Raising a lower bound a few operators at a time: 7 electrons in 5 orbitals of C₆⁻ as a pentagonal pyramid with edges of 1.35 Å

C₆⁻, as a pentagonal pyramid (apex last) with edges of 1.35 Å. We keep 7 electrons in 5 localized ROHF/6-31G orbitals of the doublet, and freeze the other 30. Filled in the mean field: 1 = σ(C4–C5), 2 = sp(C5), 3 = sp(C1). Half filled: 4 = sp(C4). Empty: 5 = σ*(C4–C5).

Let a_p and b_p remove an up and a down electron from orbital p, and E_pq = a_p†a_q + b_p†b_q. Then H = Σ h_pq E_pq + ½ Σ (pq|rs) (E_pq E_rs − δ_qr E_ps) is defined by these rounded integrals, with h_pq = h_qp and (pq|rs) = (qp|rs) = (rs|pq). Any others are set to zero. That can drop small repulsion integrals, apart from their mean field, which we add to h. With that and the rounding, this H is only a model of the active space. Energies are in millihartree.
h11 = −3080, h22 = −2455, h33 = −2008, h44 = −2046, h55 = −1973, h12 = 27, h13 = 77, h14 = 61, h15 = 90, h23 = −114, h24 = 17, h34 = 8, h35 = −49, h45 = −160
(11|11) = 687, (11|22) = 438, (11|33) = 246, (11|44) = 423, (11|55) = 621, (22|22) = 481, (22|33) = 271, (22|44) = 328, (22|55) = 445, (33|33) = 598, (33|44) = 208, (33|55) = 263, (44|44) = 490, (44|55) = 428, (55|55) = 613
(12|12) = 35, (13|13) = 3, (14|14) = 29, (15|15) = 136, (23|23) = 5, (24|24) = 52, (25|25) = 27, (34|34) = 5, (35|35) = 11, (45|45) = 34
(11|12) = −2, (11|13) = −3, (11|14) = −18, (11|15) = 9, (11|23) = 8, (11|24) = 9, (11|25) = −23, (11|34) = −9, (11|35) = 31, (11|45) = 61, (22|12) = 12, (22|13) = −7, (22|14) = −28, (22|15) = −58, (22|23) = 18, (22|24) = −57, (22|25) = 9, (22|34) = −2, (22|35) = 16, (22|45) = 33, (33|12) = −20, (33|14) = −16, (33|15) = −26, (33|23) = 9, (33|24) = −16, (33|25) = 19, (33|34) = 27, (33|35) = −46, (44|12) = 12, (44|14) = 34, (44|15) = 61, (44|23) = −3, (44|24) = 62, (44|25) = −19, (44|34) = −19, (44|35) = 18, (44|45) = 4, (55|12) = −4, (55|13) = −5, (55|14) = −19, (55|15) = −2, (55|23) = 10, (55|24) = 3, (55|25) = −14, (55|34) = −9, (55|35) = 29, (55|45) = 45
(12|14) = 5, (12|15) = −12, (12|24) = −11, (12|25) = −10, (12|45) = 17, (13|14) = 2, (13|15) = 10, (13|23) = −2, (13|24) = 3, (13|25) = −3, (13|45) = −2, (14|15) = 39, (14|23) = −3, (14|24) = 24, (14|25) = 5, (14|34) = −3, (14|45) = 2, (15|23) = −10, (15|24) = 53, (15|25) = −13, (15|34) = −7, (15|35) = 2, (15|45) = −18, (23|24) = −7, (23|25) = 6, (23|34) = 2, (23|45) = 3, (24|25) = −7, (24|34) = −6, (24|35) = 2, (24|45) = −13, (25|34) = 3, (34|35) = −4, (34|45) = 2, (35|45) = 2

E₀ is the lowest energy of this finite-basis H for 7 electrons with total spin 1/2. ⟨H⟩ is linear in the moments γ_pq = ⟨E_pq⟩ and Γ(pq|rs) = ⟨E_pq E_rs⟩ − δ_qr γ_ps, the spin-free one- and two-electron reduced density matrices (RDMs). As H is real, we can take the state to be real, with γ_pq = γ_qp and Γ(pq|rs) = Γ(rs|pq) = Γ(qp|sr). Minimizing ⟨H⟩ over all values of the moments that meet a chosen set of necessary conditions is a semidefinite program, and gives a lower bound (the variational 2-RDM method, or bootstrap).

Our operators are the excitations E_pq, the triplet excitations M_pq = √6 b_p†a_q, the singlet pairs S_pq = b_q a_p + b_p a_q, the triplet pairs T_pq = √6 a_q a_p, the hole pairs S† and T†, and c_p = √2 a_p and c†. The square roots only clear fractions. Averaging a state over all directions of its spin leaves γ and Γ unchanged, so we always do so, for trial states too. Then γ and Γ determine the averages of our operators' products. Normal ordering gives
⟨E_pq†E_rs⟩ = δ_pr γ_qs + Γ(qp|rs)
⟨S_pq†S_rs⟩ = Γ(pr|qs) + Γ(ps|qr)
⟨T_pq†T_rs⟩ = Γ(pr|qs) − Γ(ps|qr)
For holes, add 2δ_pq w_rs + 2δ_rs w_pq − δ_ps w_rq − δ_rq w_ps to each Γ(pq|rs), where w = δ − γ.

The N-representability conditions that we impose are:
- Sum rules, two for the number of electrons and one for the total spin: Σ γ_pp = 7, Σ_r Γ(pq|rr) = 6γ_pq and Σ Γ(pq|qp) = −12.
- Box bounds: 0 ≤ γ_pp ≤ 2, 0 ≤ Γ(pp|qq) ≤ 4, and any other γ is within ±1 and Γ within ±2.
- ⟨A†A⟩ ≥ 0 for each single operator A above.
- The square O†O has ⟨O†O⟩ ≥ 0 for every real combination O of the operators in a chosen basis, so that their moment matrix ⟨A†B⟩ is positive semidefinite. It has a block for each type of operator, and the constant 1 counts as type E. Complete blocks give the P (S, T), Q (S†, T†) and G (E, M) conditions.

This H is small enough to diagonalize, so we do that first. To make a trial state, we take the main kets of the exact lowest state, and optimize and round their amplitudes. This trial state, which we don't normalize, gives an upper bound. In its kets, pq creates the singlet pair a_p†b_q† + a_q†b_p†, pp creates a_p†b_p†, and a lone p creates a_p†.
ψ = 500|11 22 33 4⟩ − 30|22 33 55 4⟩ + 16|15 33 44 2⟩ − 14|11 33 44 2⟩ + 12|22 33 44 5⟩ − 7|11 33 55 4⟩ − 5|22 33 55 1⟩ + 4|11 24 33 5⟩ − 4|11 33 44 5⟩ − 4|11 33 45 2⟩ − 3|12 33 44 5⟩ − 3|12 33 55 4⟩ − 3|15 22 44 3⟩ − 2|11 22 55 4⟩ − 2|11 23 44 5⟩ + |13 22 55 4⟩
Its energy is U ≈ −9813.621, and its correlation energy, counted from its first ket, is 13.6. The orbitals hold 1.99, 2.00, 2.00, 1.00 and 0.01 electrons. By the gap we mean U minus the lower bound, and by a gain or loss a rise or fall of the lower bound. We also solve with complete blocks beforehand, and use that bound and E₀ to judge our progress and decide when to stop.

We start with an empty basis. The bound is then −16623.

At each step we look for single operators or small groups that would rule out the current minimizer, and shortlist them, mainly by cheap estimates that use ψ. We try each candidate by solving again, and keep the one that raises the bound most per operator. Those that we show or work through are picked afterwards: the winner, and a sample that favours large gains and violations. Choices are made before rounding, and ties or very near ties are broken arbitrarily. Gains, losses and computed bounds follow from the rounded gaps, so a very small gain or loss shows as zero. Moments, matrix entries, weights and other diagnostics are each rounded from unrounded values, so they can disagree in the last digits, or show as zero when small. Numbers are computed in floating point unless they are called proved. Proved bounds are rounded outwards, and the windows between them come from the printed numbers, as do percentages. By the minimizer we mean the optimal moments, taken near their analytic centre if they aren't unique.

Step 1. The gap is 6809. We try 24 candidates, and show 7.
The off-diagonal moments that lower the minimizer's energy most, relative to ψ, are Γ(15|15) = −2 (−0.12 in ψ; coefficient 136 in ⟨H⟩, counting every term with this moment), Γ(24|44) = −2 (0.03 in ψ; coefficient 124 in ⟨H⟩), Γ(11|45) = −2 (0.00 in ψ; coefficient 122 in ⟨H⟩) and Γ(15|44) = −2 (0.00 in ψ; coefficient 122 in ⟨H⟩).
Gains from some candidates: E15 and E44 → 295; M21 and M45 → 242; M22, M23 and M34 → 75; M23, M33 and M34 → 208; M33 and M35 → 358; S14† and S15† → 286; S33† and S35† → 358.
A larger group can help where its members can't. So when progress is slow, we may also add many of a block's operators at once, and repeatedly drop those that the certificate needs least. Of the groups along the way that are small enough for one step (never over 14) and keep over 15% of the gain that the pruning starts with, we take the one that gains most per operator. Blocks that are hardly violated or lack fewer than four operators are left out. A dash means that the operators added gain too little to be worth pruning, or that pruning left no such group.
block | lowest eigenvalue if complete | missing operators | gain from all | group left by pruning | its gain | per operator
E | −31 | 26 | 6783 | 1, E11, E15, E22, E32, E35, E41, E42, E44, E45, E51, E52, E55 | 4182 | 322
M | −38 | 25 | 6685 | M14, M15, M21, M22, M24, M25, M31, M35, M41, M42, M44, M45, M51, M55 | 4748 | 339
S | −25 | 15 | 4259 | S11, S12, S14, S15, S22, S24, S25, S33, S34, S35, S44, S45, S55 | 3984 | 306
S† | −22 | 15 | 4747 | S11†, S12†, S14†, S15†, S22†, S24†, S25†, S44†, S45†, S55† | 3512 | 351
T | −7.4 | 10 | 96 | – | – | –
T† | −12 | 10 | 552 | T12†, T13†, T14†, T15†, T23†, T24†, T25†, T34†, T35†, T45† | 552 | 55
c | −0.89 | 5 | 190 | – | – | –
c† | −2.0 | 5 | 470 | c1†, c2†, c3†, c4†, c5† | 470 | 94
We keep S11†, S12†, S14†, S15†, S22†, S24†, S25†, S44†, S45† and S55†.

The dual solution is a certificate: it writes ⟨H⟩ as the bound plus nonnegative terms, such as weighted squares. A term's slack is its value in ψ, so the slacks add up to the gap and show where the bound, or ψ, falls short. In a tight certificate, an operator's square can therefore have a large weight only if the operator nearly annihilates ψ. A certificate's split into squares isn't unique, so squares that we quote in different places can come from different splits.

Step 2. The gap is 3297. We try 22 candidates.
Terms with most slack, taking at most one from each block: 140(2 + Γ(15|44)) has 279; 113(2 − Γ(33|35)) has 227.
Off the diagonal, the energy is lowered most by Γ(11|45) = −2 (0.00 in ψ; coefficient 122 in ⟨H⟩), Γ(15|44) = −2 (0.00 in ψ; coefficient 122 in ⟨H⟩) and Γ(15|22) = 2 (0.00 in ψ; coefficient −116 in ⟨H⟩).
As a check, we then solve for each operator not yet in block S†, with these gains: S13† → 92; S23† → 133; S33† → 80; S34† → 157; S35† → 201.
The best of these is also the best of our candidates. We keep S35†, which puts a singlet pair into sp(C1) and σ*(C4–C5). Since S35† puts an electron into the nearly full sp(C1), it nearly annihilates ψ, and its square averages to only 0.0001 there. The new certificate has S35† in the square of S35† + 0.05 S55† − 0.04 S12† − 0.03 S14† + …, with weight 275, and its cross terms with S35† supply 50 of the coefficient 58 of Γ(35|55) in ⟨H⟩.

Step 3. The gap is 3096. We try 22 candidates, and show 11.
(a) The minimizer has Γ(33|35) = 2 (0.00 in ψ; coefficient −92 in ⟨H⟩), γ35 = −0.81 (0.00 in ψ; coefficient −98 in ⟨H⟩), γ33 = 1.99, γ55 = 0.02, Γ(33|33) = 1.99, Γ(33|55) = 0.04 and Γ(35|53) = −0.02. For O = S33† − S35†,
⟨O†O⟩ = [4 − 4γ33 + 2Γ(33|33)] + [2 − γ33 − γ55 + Γ(33|55) + Γ(35|53)] − 2[2Γ(33|35) − 2γ35] = 0.02 + 0.01 − 11.24 = −11.21, against less than 0.1 in ψ.
Adding S33† would constrain Γ(33|35), Γ(35|35), Γ(34|35), Γ(23|23) and 4 more, whose box-bound terms have slack 200 + 22 + 16 + 10 + 32 = 280. It gains 427.
(b) The minimizer has Γ(15|44) = −2 (0.00 in ψ; coefficient 122 in ⟨H⟩), γ44 = 1.00, Γ(15|51) = −0.01 and Γ(44|44) = 0.01. For O = E15 + 0.8 E44,
⟨O†O⟩ = [γ55 + Γ(15|51)] + 0.64[γ44 + Γ(44|44)] + 1.6Γ(15|44) = 0.01 + 0.65 − 3.20 = −2.54, against 0.65 in ψ.
Adding E15 and E44 would constrain Γ(15|44), whose box-bound term has slack 279. They gain 289.
(c) The minimizer has Γ(34|53) = 2 (0.00 in ψ; coefficient −8 in ⟨H⟩) and Γ(33|45) = 2 (0.00 in ψ; coefficient 0 in ⟨H⟩). For A = S34† and B = S35†,
⟨A†A⟩ = 2 − γ33 − γ44 + Γ(33|44) + Γ(34|43) = 0
⟨A†B⟩ = −γ45 + Γ(33|45) + Γ(34|53) = 4.73, ⟨B†B⟩ = 2 − γ33 − γ55 + Γ(33|55) + Γ(35|53) = 0.01
So O = A − B has ⟨O†O⟩ = −9.5, against less than 0.01 in ψ.
Adding S34† would constrain Γ(33|45), γ13, Γ(23|44), Γ(34|44) and 15 more, whose box-bound terms have slack 79 + 74 + 72 + 69 + 289 = 583. It gains 201.
Gains from other candidates: M12, M33 and M35 → 365; M24, M33 and M34 → 256; M33 and M35 → 347; M33 and M53 → 194; M34, M35 and M54 → 135; T14 and T45 → 287; T12† and T45† → 183; T14† and T25† → 144.
We keep S33†, which puts a singlet pair into sp(C1). Since S33† puts an electron into the nearly full sp(C1), it nearly annihilates ψ, and its square averages to only 0.0001 there. The new certificate has S33† in the square of S33† − 0.11 S35† + 0.01 S55† + …, with weight 279, and its cross terms with S33† supply all of the coefficient 11 of Γ(35|35) in ⟨H⟩.

In tables, O combines the new operators, and perhaps some already in the basis, so that its square has a negative average at the minimizer.

Step 4. The gap is 2669. We try 22 candidates, and show 8.
The minimizer has Γ(12|45) = 2 (0.00 in ψ; coefficient 34 in ⟨H⟩) and Γ(15|42) = −1.99 (0.00 in ψ; coefficient 106 in ⟨H⟩). For A = T14† and B = T25†,
⟨A†A⟩ = 6 − 3γ11 − 3γ44 + Γ(11|44) − Γ(14|41) = 0
⟨A†B⟩ = Γ(12|45) − Γ(15|42) = 3.99, ⟨B†B⟩ = 6 − 3γ22 − 3γ55 + Γ(22|55) − Γ(25|52) = 0
So O = A − B has ⟨O†O⟩ = −8.0, against 0.03 in ψ.
Adding T14† and T25† would constrain Γ(12|45), whose box-bound term has slack 144. They gain 144.
Other candidates:
add | O | ⟨O†O⟩ | in ψ | gain
E15, E44 | E15 + 0.8 E44 | −2.6 | 0.65 | 289
M21, M45 | M21 − M45 | −3.9 | 0.03 | 141
M33, M34 | M33 − M34 | −18 | <0.1 | 163
S23† | S22† + S23† | −12 | <0.1 | 109
S34† | S33† + S34† | −12 | <0.1 | 359
T14, T45 | T45 − 0.7 T14 | −4.1 | 1.5 | 288
T12†, T45† | T12† − 0.7 T45† | −4.1 | 1.3 | 183
We keep S34†, which puts a singlet pair into sp(C1) and sp(C4).

Step 5. The gap is 2310. We try 22 candidates, and show 7.
Off the diagonal, the energy is lowered most by Γ(15|44) = −2 (0.00 in ψ; coefficient 122 in ⟨H⟩), Γ(15|22) = 2 (0.00 in ψ; coefficient −116 in ⟨H⟩), γ23 = 1 (0.00 in ψ; coefficient −228 in ⟨H⟩) and Γ(15|42) = −1.99 (0.00 in ψ; coefficient 106 in ⟨H⟩).
The minimizer has Γ(12|45) = 2 (0.00 in ψ; coefficient 34 in ⟨H⟩), γ22 = 2.00, γ44 = 0.99, Γ(12|21) = −1.99 and Γ(45|54) = −0.02. For O = E12 − 0.8 E54,
⟨O†O⟩ = [γ22 + Γ(12|21)] + 0.64[γ44 + Γ(45|54)] − 1.6Γ(12|45) = 0.01 + 0.62 − 3.20 = −2.57, against 0.65 in ψ.
Adding E12 and E54 would constrain Γ(12|45), whose box-bound term has slack 144. They gain 135.
Other candidates:
add | O | ⟨O†O⟩ | in ψ | gain
E15, E44 | E15 + 0.8 E44 | −2.6 | 0.65 | 289
E21, E45 | E21 − E45 | −4.0 | 0.01 | 144
M22, M23 | M22 − M23 | −18 | <0.1 | 48
S13† | S13† − S44† | −8.0 | <0.01 | 104
S23† | S22† + S23† | −12 | <0.1 | 121
T14, T45 | T45 − 0.7 T14 | −4.1 | 1.5 | 287
We keep E15 and E44.

Step 6. The gap is 2021. We try 33 candidates, and show 6.
The minimizer has Γ(15|55) = 0.72 (0.00 in ψ; coefficient −4 in ⟨H⟩), γ55 = 0.03, Γ(15|51) = 0.01 and Γ(55|55) = 0. For O = E15 − E55,
⟨O†O⟩ = [γ55 + Γ(15|51)] + [γ55 + Γ(55|55)] − 2Γ(15|55) = 0.04 + 0.03 − 1.44 = −1.37, against 0.03 in ψ.
Adding E55 gains 20.
Other candidates:
add | O | ⟨O†O⟩ | in ψ | gain
E24 | E15 + E24 | −3.9 | 0.03 | 172
E42 | E15 + 0.8 E42 | −2.5 | 0.54 | 208
S13† | S13† − S44† | −8.0 | <0.01 | 104
S23† | S22† + S23† | −12 | <0.1 | 121
T14†, T25† | T14† − T25† | −8.0 | 0.03 | 143
We keep E42, which moves an electron from sp(C5) to sp(C4).

Step 7. The gap is 1813. We try 31 candidates, and show 7.
Terms with most slack: 72(2 − Γ(12|45)) has 144; 51(2 − Γ(15|22)) has 103.
The minimizer has Γ(24|55) = −2 (0.00 in ψ; coefficient 6 in ⟨H⟩), γ22 = 1.99, γ55 = 0.02, Γ(24|42) = −0.99 and Γ(55|55) = 0. For O = E55 + 0.8 E42,
⟨O†O⟩ = [γ55 + Γ(55|55)] + 0.64[γ22 + Γ(24|42)] + 1.6Γ(24|55) = 0.02 + 0.64 − 3.20 = −2.54, against 0.66 in ψ.
Adding E55 would constrain Γ(24|55), whose box-bound term has slack 7. It gains 34.
Other candidates:
add | O | ⟨O†O⟩ | in ψ | gain
1 | E15 − 0.6 | −0.74 | 0.38 | 53
E24 | E15 + E24 | −4.0 | 0.03 | 158
E25 | E15 − E25 | −3.5 | 0.02 | 138
E33 | E42 + E44 − 0.7 E33 | −3.6 | 1.2 | 58
S13† | S13† − S44† | −8.0 | <0.01 | 104
T14†, T25† | T14† − T25† | −8.0 | 0.03 | 144
We keep E24, which moves an electron from sp(C4) to sp(C5).

Step 8. The gap is 1655. We try 31 candidates, and show 10.
Slack in each block or other part of the certificate, leaving out any that rounds to zero: box bounds 1569, single operators 2, E 25, S† 59.
Off the diagonal, the energy is lowered most by Γ(15|22) = 2 (0.00 in ψ; coefficient −116 in ⟨H⟩), γ23 = 1 (0.00 in ψ; coefficient −228 in ⟨H⟩), γ13 = −1 (0.00 in ψ; coefficient 154 in ⟨H⟩) and Γ(22|45) = −2 (0.00 in ψ; coefficient 66 in ⟨H⟩).
The minimizer has γ14 = 0.72 (0.00 in ψ; coefficient 122 in ⟨H⟩), Γ(14|44) = 0.71 (0.00 in ψ; coefficient 68 in ⟨H⟩), γ11 = 1.98, γ44 = 1.01, Γ(14|41) = −0.98 and Γ(44|44) = 0.03. For O = E41 − E44,
⟨O†O⟩ = [γ11 + Γ(14|41)] + [γ44 + Γ(44|44)] − 2[γ14 + Γ(14|44)] = 1.00 + 1.04 − 2.86 = −0.82, against 2.0 in ψ.
Adding E41 gains 2.
Other candidates:
add | O | ⟨O†O⟩ | in ψ | gain
E13, E23, E25 | E23 − E24 − 0.9 E13 + 0.9 E25 | −23 | <0.1 | 440
E14 | E14 + E15 | −1.7 | 0.02 | 23
E21 | E21 + E24 | −1.1 | 0.01 | 4
E23, E25 | E23 − E24 + 0.9 E25 | −13 | <0.1 | 316
E25 | E24 − E25 | −4.0 | 0.01 | 166
E35 | E24 − E35 | −4.0 | <0.01 | 12
S13† | S13† − S44† | −8.0 | <0.01 | 104
S23† | S22† + S23† | −12 | <0.1 | 111
T15, T25 | T15 + T25 | −7.4 | 0.04 | 82
We keep E25, which moves an electron from σ*(C4–C5) to sp(C5).

Step 9. The gap is 1489. We try 28 candidates, and show 8.
The minimizer has Γ(23|42) = 2 (0.00 in ψ; coefficient −14 in ⟨H⟩), γ33 = 2.00, γ34 = 0.50, γ44 = 1.01, Γ(23|32) = −1.98 and Γ(24|42) = −1.00. For O = E23 − E24,
⟨O†O⟩ = [γ33 + Γ(23|32)] + [γ44 + Γ(24|42)] − 2[γ34 + Γ(23|42)] = 0.02 + 0.01 − 5.00 = −4.97, against 0.01 in ψ.
Adding E23 would constrain Γ(23|44), Γ(15|32), Γ(23|42) and Γ(23|52), whose box-bound terms have slack 49 + 40 + 28 + 24 = 141. It gains 150.
Other candidates:
add | O | ⟨O†O⟩ | in ψ | gain
E11 | E24 − E25 + 0.7 E11 | −3.6 | 2.0 | 109
E12 | E12 + E15 | −3.8 | 0.02 | 121
E13 | E13 + E15 | −4.6 | 0.02 | 116
E33 | E24 − E25 − 0.7 E33 | −3.6 | 1.9 | 137
E35 | E24 − E35 | −4.0 | <0.01 | 28
S13† | S13† − S44† | −8.0 | <0.01 | 104
T12†, T15† | T12† − T15† | −7.7 | <0.01 | 88
We keep E23, which moves an electron from sp(C1) to sp(C5). The new certificate has E23 in the square of E23 − 0.23 E44 − 0.16 E15 − 0.11 E24 + …, with weight 64, and its cross terms with E23 supply all of the coefficient −20 of Γ(15|32) in ⟨H⟩.

Step 10. The gap is 1339. We try 27 candidates, and show 9.
Terms with most slack: 51(2 − Γ(15|22)) has 103; the square of S45† + 0.72 S11† + 0.65 S55† − 0.33 S25† + … with weight 34 has 83; 37(2 − Γ(11|25)) has 74.
The minimizer has Γ(11|24) = −2 (0.06 in ψ; coefficient 18 in ⟨H⟩) and Γ(11|25) = 2 (0.00 in ψ; coefficient −46 in ⟨H⟩). For A = E24, B = E25 and C = E11,
⟨A†A⟩ = γ44 + Γ(24|42) = 0.03
⟨A†B⟩ = γ45 + Γ(24|52) = 0.00, ⟨B†B⟩ = γ55 + Γ(25|52) = 0.00
⟨A†C⟩ = Γ(11|24) = −2, ⟨B†C⟩ = Γ(11|25) = 2, ⟨C†C⟩ = γ11 + Γ(11|11) = 3.96
So O = A − B + 0.7C has ⟨O†O⟩ = −3.6, against 2.0 in ψ.
Adding E11 would constrain Γ(11|25), Γ(11|23) and Γ(11|24), whose box-bound terms have slack 74 + 40 + 4 = 118. It gains 140.
Other candidates:
add | O | ⟨O†O⟩ | in ψ | gain
E13 | E13 − E25 | −4.0 | 0.01 | 124
E31 | E25 + E31 | −4.0 | <0.01 | 104
E33 | E23 + E24 − 0.7 E33 | −3.6 | 1.9 | 162
E51 | E23 − 0.6 E51 | −1.6 | 0.72 | 33
M11, M35 | M11 − M35 | −12 | <0.1 | 60
S13† | S13† + S15† | −9.0 | 0.01 | 122
S23† | S23† − S44† | −8.0 | <0.01 | 109
T12†, T15† | T12† − T15† | −7.7 | <0.01 | 87
We keep E33, which counts the electrons in sp(C1). To see why E44 and E33 go together, note that E44|11 22 33 4⟩ = 0.5 E33|11 22 33 4⟩. So this ket of ψ is annihilated by E44 − 0.5 E33. Its square averages to 0.004 in ψ, against 1.0 for E44 alone. The new certificate has E33 in the square of E24 − 0.62 E25 + 0.49 E23 − 0.38 E33 + 0.36 E44 + …, with weight 49, and its cross terms with E33 supply 23 of the coefficient 38 of Γ(25|33) in ⟨H⟩.

Steps 11 to 27, showing only what we keep:
step | gap | add | O | ⟨O†O⟩ | in ψ | gain
11 | 1177 | E45 | E25 + E45 | −4.0 | 0.01 | 247
12 | 930 | E31 | E31 + 0.7 E25 + 0.5 E33 | −5.0 | 1.0 | 172
13 | 758 | 1 | E23 − 0.9 E31 − 0.9 | −2.4 | 0.81 | 197
14 | 561 | S23† | S22† + S23† | −9.3 | <0.01 | 144
15 | 417 | S13† | S13† − S23† | −8.0 | <0.01 | 131
16 | 285.8 | E14 | E14 − E25 | −4.0 | 0.01 | 111.1
17 | 174.7 | E53 | E14 − E24 + E53 | −6.1 | 2.0 | 56.3
18 | 118.4 | E21 | E21 + E31 | −3.7 | <0.01 | 65.4
19 | 53.0 | E13 | E13 − E45 | −4.0 | 0.02 | 29.0
20 | 24.01 | E51 | E15 + 0.7 E24 + 0.2 E42 + 0.2 E51 | −0.050 | 0.046 | 9.99
21 | 14.02 | E43 | E43 + E44 | −2.0 | 2.0 | 4.94
22 | 9.08 | E54 | E45 + 0.1 E54 | −0.012 | 0.015 | 2.11
23 | 6.97 | E41 | E25 − 0.5 E45 − 0.1 E41 | −0.0065 | 0.0069 | 1.36
24 | 5.61 | E52 | E25 + 0.3 E21 + 0.04 E52 − 0.03 E51 | −0.0026 | 0.0032 | 0.78
25 | 4.83 | E35 | E35 − 0.8 E44 + 0.4 E33 | −0.055 | 0.0030 | 0.58
26 | 4.25 | E55 | E25 − 0.9 E55 | −0.10 | 0.017 | 0.57
27 | 3.68 | S11, S44, S55 | S55 + 0.8 S44 + 0.1 S11 | −0.15 | 0.018 | 1.09

With 39 operators added, the bound is −9816.208 and the gap is 2.587. We stop here to keep the program small.

If a square averages to −v at the minimizer, forcing it up to zero should raise the bound by about kv²/2, where k is its stiffness. A new operator often gains more than that, since it allows other squares too. One extra solve gives the stiffness of every square: 1/k = gᵀ(∇²Φ)⁻¹g, where g is the gradient of that average with respect to the independent moments, and Φ = −μ Σ log det is the interior-point solver's barrier, summed over the blocks and scalar inequalities, at the central path's point with μ = gap/200. These estimates can be a poor guide, so we leave them out at steps where box bounds account for much of the gap.

To judge what completing one block would gain, we can add up kv²/2 over the negative eigenvectors that it would have at the last minimizer:
block | lowest eigenvalue | Σ kv²/2 | gain
E | −0.018 | 0.065 | 0.354
M | −0.026 | 0.44 | 1.298
S | −0.0076 | 0.23 | 0.254
T | −0.0026 | 0.031 | 0.034
T† | −0.036 | 0.26 | 0.834
Completing every block, which gives all of P, Q and G, would leave a gap of 0.785. Adding the T1 and T2 conditions as well, ⟨O†O + OO†⟩ ≥ 0 for every cubic O, would leave 0.118.

The sum-of-squares certificate for the conditions that we chose, rounded to rational numbers and verified in exact arithmetic, proves E₀ ≥ −9816.208. These are some of its main squares:
weight | operator | slack
488 | E15 + 0.31 E24 + 0.13 E44 − 0.11 + … | 0.26
234 | E45 + 0.5 E21 − 0.21 E33 + 0.63 + … | 0.41
218 | S12† − 0.23 S25† − 0.05 S15† + 0.04 S44† + … | 0.02
217 | S14† − 0.46 S25† + 0.11 S24† + 0.09 S44† + … | 0.47
160 | E25 + 0.27 E21 + 0.14 E24 − 0.07 E14 + … | 0.11
31 | S55 + 0.23 S44 + 0.07 S11 | 0.09
Note that S55|22 33 55 4⟩ = S11|11 22 33 4⟩. These kets have amplitudes −30 and 500 in ψ, so they cancel in S55 + 0.06 S11. Its square averages to 0.0016 in ψ, against 0.016 for S55 alone.

With the trial state, we have proved −9816.208 ≤ E₀ ≤ −9813.620, a window of 2.588, or 19% of ψ's correlation energy. Our earlier diagonalization gave E₀ ≈ −9813.718, so the lower bound is off by 2.490 and the upper by 0.098.